Rotational levels of ¹⁴N¹²⁷I up to J = 80

For the ³Σ⁻ state of ¹⁴N¹²⁷I, with electron spin ignored, let ρ = r/(1.983 Å) > 0 be the scaled bond length and z = 1 − 1/ρ. At rotational quantum number J, in cm⁻¹,

H_J = 0.3399(−d²/dρ² + J(J + 1)/ρ²) + V, V = 264700z² − 415000z³ − 387000z⁴ − 891000z⁵ + 13000000z⁶.

The constant B = 0.3399 belongs to the reduced mass 12.611 u. V was fitted to CCSD(T)/def2-TZVPP energies from 1.75 to 2.36 Å (rms error 4 cm⁻¹ about its unrounded minimum) and made to keep a single well outside that range; the rounded numbers define H_J.

Bound the lowest eigenvalue E(J) for J ≤ 80, and the rotational constant B₀ = 0.3399⟨1/ρ²⟩ of the J = 0 state. All claims are about this model, not about experiment.

Bounds, including the coefficients of linear ones, the range of B₀'s percentage change and any figure marked "at least", are rounded outwards (lower ones down, upper ones up). Gaps and percentages come from the printed numbers.

By Sturm's theorem V ≥ 174240(z − 0.0005)² − 0.13 for all z < 1. The right side is Kratzer's potential, 174240/ρ² − 348305.8/ρ + 174065.7. Its 1/ρ² term joins the centrifugal one, leaving a Coulomb problem at any J. With g = 174240/0.3399 = 512621.359 and n = ½ + √(g + (J + ½)²),

E(J) ≥ 174240·0.9995²·(1 − g/n²) − 0.13.

At J = 0, n = 716.475984 and E ≥ 242.8; at J = 80, n = 720.987064 and E ≥ 2411.1. The curve 173000z², also under V and with its own g = 508973.227, gives a lower bound β on the next level when n is raised by 1.

Trial functions ρ^p exp(−bρ) have rational moments. For J = 0 take p = 879.2 and b = 877, so that (1758.4 − k)⟨zᵏ⁺¹⟩ = (4.4 − 2k)⟨zᵏ⟩ + k⟨zᵏ⁻¹⟩ and ⟨z⟩ = 0.00250, ⟨z²⟩ = 0.000572440, ⟨z³⟩ = 2.980×10⁻⁶, ⟨z⁴⟩ = 9.76×10⁻⁷, ⟨z⁵⟩ = 4.79×10⁻⁹ and ⟨z⁶⟩ = 2.77×10⁻⁹. The kinetic energy is 0.3399·877²/1757.4 = 148.758 and ⟨V⟩ = 151.525 − 1.237 − 0.378 − 0.004 + 0.036. The sum ε, rounded up below, is an upper bound, and with the variance σ² Temple's lower bound is ε − σ²/(β − ε).

J | Kratzer's bound | p | b | ε | σ² | β | Temple's bound
0 | 242.8 | 879.2 | 877 | 298.71 | 195 | 725.2 | 298.24
20 | 385.0 | 877.7 | 875 | 440.76 | 196 | 867 | 440.29
40 | 796.7 | 874.04 | 870 | 852.50 | 199 | 1277.4 | 852.02
60 | 1474.2 | 871.3 | 865 | 1531.35 | 199 | 1952.6 | 1530.87
80 | 2411.1 | 864.5 | 855 | 2472.99 | 204 | 2886.5 | 2472.49

At J = 80 the gap between the bounds, relative to the rotational energy 2174, is 2.8% with Kratzer's curve (200 ms) and 0.023% with Temple's (70 ms, given β). Mixing in the powers ρ^(p−2) to ρ^(p+2) gives [2472.86559, 2472.86612], or 2.4×10⁻⁵% (3 ms, given β, p and b), and with ρ^(p−4) to ρ^(p+4) the gap is 4.6×10⁻⁸% (10 ms). Those nine functions give 298.590989 ≤ E(0) ≤ 298.590990, 440.642357 ≤ E(20) ≤ 440.642359, 852.386120 ≤ E(40) ≤ 852.386121, 1531.233079 ≤ E(60) ≤ 1531.233081 and 2472.866046 ≤ E(80) ≤ 2472.866047.

H_J is linear in λ = J(J + 1), so E is a minimum of linear functions and concave in λ. It lies above the chord from λ = 0 to 6480, and below the line given by the J = 0 trial function, whose ⟨1/ρ²⟩ is 1754²/(1758.4·1757.4). For all 81 values of J at once,

298.59 + 0.335536λ ≤ E(J) ≤ 298.71 + 0.338394λ.

At J = 40 (λ = 1640) this reads 848.86904 ≤ E ≤ 853.67616. The chord loses 3.5 there, against 56 for Kratzer's curve.

B₀ is the slope at λ = 0, so it lies between the slopes of the chords on either side. The operator is just as well defined for the unphysical λ = ±¼. Thirteen functions give E ≥ 298.506389013 at λ = −¼, E ≤ 298.590989634 at 0 and E ≥ 298.675590197 at ¼, so 0.33840225 ≤ B₀ ≤ 0.33840249. Zero-point motion thus changes the rotational constant of ¹⁴N¹²⁷I by −0.4407% to −0.4405%. Dunham's first-order estimate, with ω = 2√(0.3399·264700) and a₁ = −415000/264700 − 2, is B + 3B²(1 + a₁)/ω = 0.3384164, too high by at least 1.3×10⁻⁵.

Concavity also makes the rigid rotor E(0) + B₀λ an upper bound. Its certified excess, beside the usual centrifugal estimate (0.3399²/264700)λ², is:

J | excess | estimate
20 | [0.07757, 0.07768] | 0.076992
40 | [1.18455, 1.18496] | 1.1739
60 | [5.91014, 5.91103] | 5.8467
80 | [18.5715, 18.5731] | 18.327

At J = 80 the estimate is too low by at least 0.24.

Gaps and ratios use the printed bounds unless stated. Intermediate decimals and uncertified values are each rounded from full precision.